Vibrational levels v = 0 to 6 of ¹²⁷I³⁵Cl

The ¹Σ⁺ state of ¹²⁷I³⁵Cl, not rotating, is modelled in cm⁻¹ on the whole line by

H = −1.574 d²/dx² + V, V = 23310y² + 900y³ − 200y⁴ − 700y⁵ + 2800y⁶, y = 1 − e⁻ˣ < 1.

Here x = 1.6(r − 2.338) for a bond length r in Å, and the reduced mass 27.415 u gives the kinetic coefficient K = 1.574. V was fitted to CCSD(T)/def2-TZVPP energies from 2.14 to 2.65 Å (rms error 0.4 cm⁻¹ about its unrounded minimum) and made to keep a single well outside that range; the rounded numbers define H.

Enclose the eigenvalues E₀ < … < E₆. Could a single Morse curve have these 7 levels? All claims are about this model, not about experiment.

Bounds, including derived ones and any figure marked "at least", are rounded outwards (lower ones down, upper ones up). Unless stated otherwise, widths and differences come from the printed numbers.

A lower bound on E₆ from a trial function needs one on E₇ first. The Morse curve M = 23270(y + 0.002)² − 11 lies under V, since V − M ≈ 10.91 − 93.08y + 40y² + 900y³ − 200y⁴ − 700y⁵ + 2800y⁶ is never negative for y ≤ 1 (Sturm's theorem). Its levels, 383.5291(v + ½) − 1.574(v + ½)² − 11, are lower bounds by the min–max principle: E₀ ≥ 180.3, E₁ ≥ 560.7, E₂ ≥ 937.9, E₃ ≥ 1312.0, E₄ ≥ 1683.0, E₅ ≥ 2050.7, E₆ ≥ 2415.4 and E₇ ≥ 2776.9.

As trial functions take φ_v = exp(−(121.44 − v)x − 121.8e⁻ˣ) L_v^(242.88 − 2v)(243.6e⁻ˣ), with L a Laguerre polynomial. They are the eigenfunctions of a Morse curve close to 23351(y + 0.00115)², and their mean energies ε and variances σ² are rational. Kato's inequalities, ε − σ²/(β − ε) ≤ E_v ≤ ε + σ²/(ε − α) for E_(v−1) ≤ α < ε < β ≤ E_(v+1), pass each level's best bound so far to its neighbour. Going down, the first step is 2427.2120 − 32.74/(2776.9 − 2427.2120) for E₆. Going up from E₀ ≤ 191.180, the first step is 571.2558 + 17.42/380.0758 for E₁.

v | ε | σ² | lower | upper
0 | 191.1795 | 7.871 | 191.158 | 191.180
1 | 571.2558 | 17.42 | 571.209 | 571.302
2 | 948.3504 | 17.74 | 948.302 | 948.398
3 | 1322.4786 | 14.68 | 1322.439 | 1322.518
4 | 1693.6554 | 13.29 | 1693.619 | 1693.692
5 | 2061.8951 | 17.99 | 2061.845 | 2061.944
6 | 2427.2120 | 32.74 | 2427.118 | 2427.302

Lehmann's method uses all functions at once: if (H − λ)(H − 2776.9) is negative on a j-dimensional space, at least j levels lie between λ and 2776.9, and as at most 7 lie below that, E_(7−j) > λ. Take exp(−(115.44 + k)x − 121.8e⁻ˣ) for k = 0, …, N − 1, which span φ₀ to φ₆ at N = 7. With Ritz values from above, the widths for some of the levels, in parts per million of the fundamental (380.1 cm⁻¹), are as follows. The first row is the table above, and the others are taken before rounding. Only the first row's time includes optimizing the exponents.

functions | E₀ | E₁ | E₃ | E₄ | E₅ | E₆ | time
one each | 58 | 240 | 210 | 190 | 260 | 480 | 800 ms
N = 7 | <0.001 | <0.001 | 2.1 | 23 | 52 | 200 | 10 ms
N = 11 | <0.001 | <0.001 | <0.001 | 0.0012 | 0.030 | 0.14 | 10 ms
N = 15 | <0.001 | <0.001 | <0.001 | <0.001 | <0.001 | <0.001 | 20 ms

For v = 2 and 3, ε is provably below E_v (by up to 0.0047), so the mean alone would have been a false upper bound. The best of these enclosures for ¹²⁷I³⁵Cl, rounded outwards, are:

v | E_v | E_v − 2E_(v−1) + E_(v−2)
0 | [191.15938, 191.15939] | –
1 | [571.25170, 571.25171] | –
2 | [948.35428, 948.35429] | [−2.98976, −2.98972]
3 | [1322.48334, 1322.48335] | [−2.97354, −2.97350]
4 | [1693.65453, 1693.65454] | [−2.95789, −2.95785]
5 | [2061.88293, 2061.88294] | [−2.94281, −2.94277]
6 | [2427.18302, 2427.18303] | [−2.92833, −2.92829]

A Morse spectrum has equal second differences, so these levels are not one. Extrapolating it from the lowest three gives 15E₂ − 24E₁ + 10E₀ for v = 6. That lies in [2426.86696, 2426.86745], and is too low by at least 0.31 cm⁻¹.

Gaps and ratios use the printed bounds unless stated. Intermediate decimals and uncertified values are each rounded from full precision.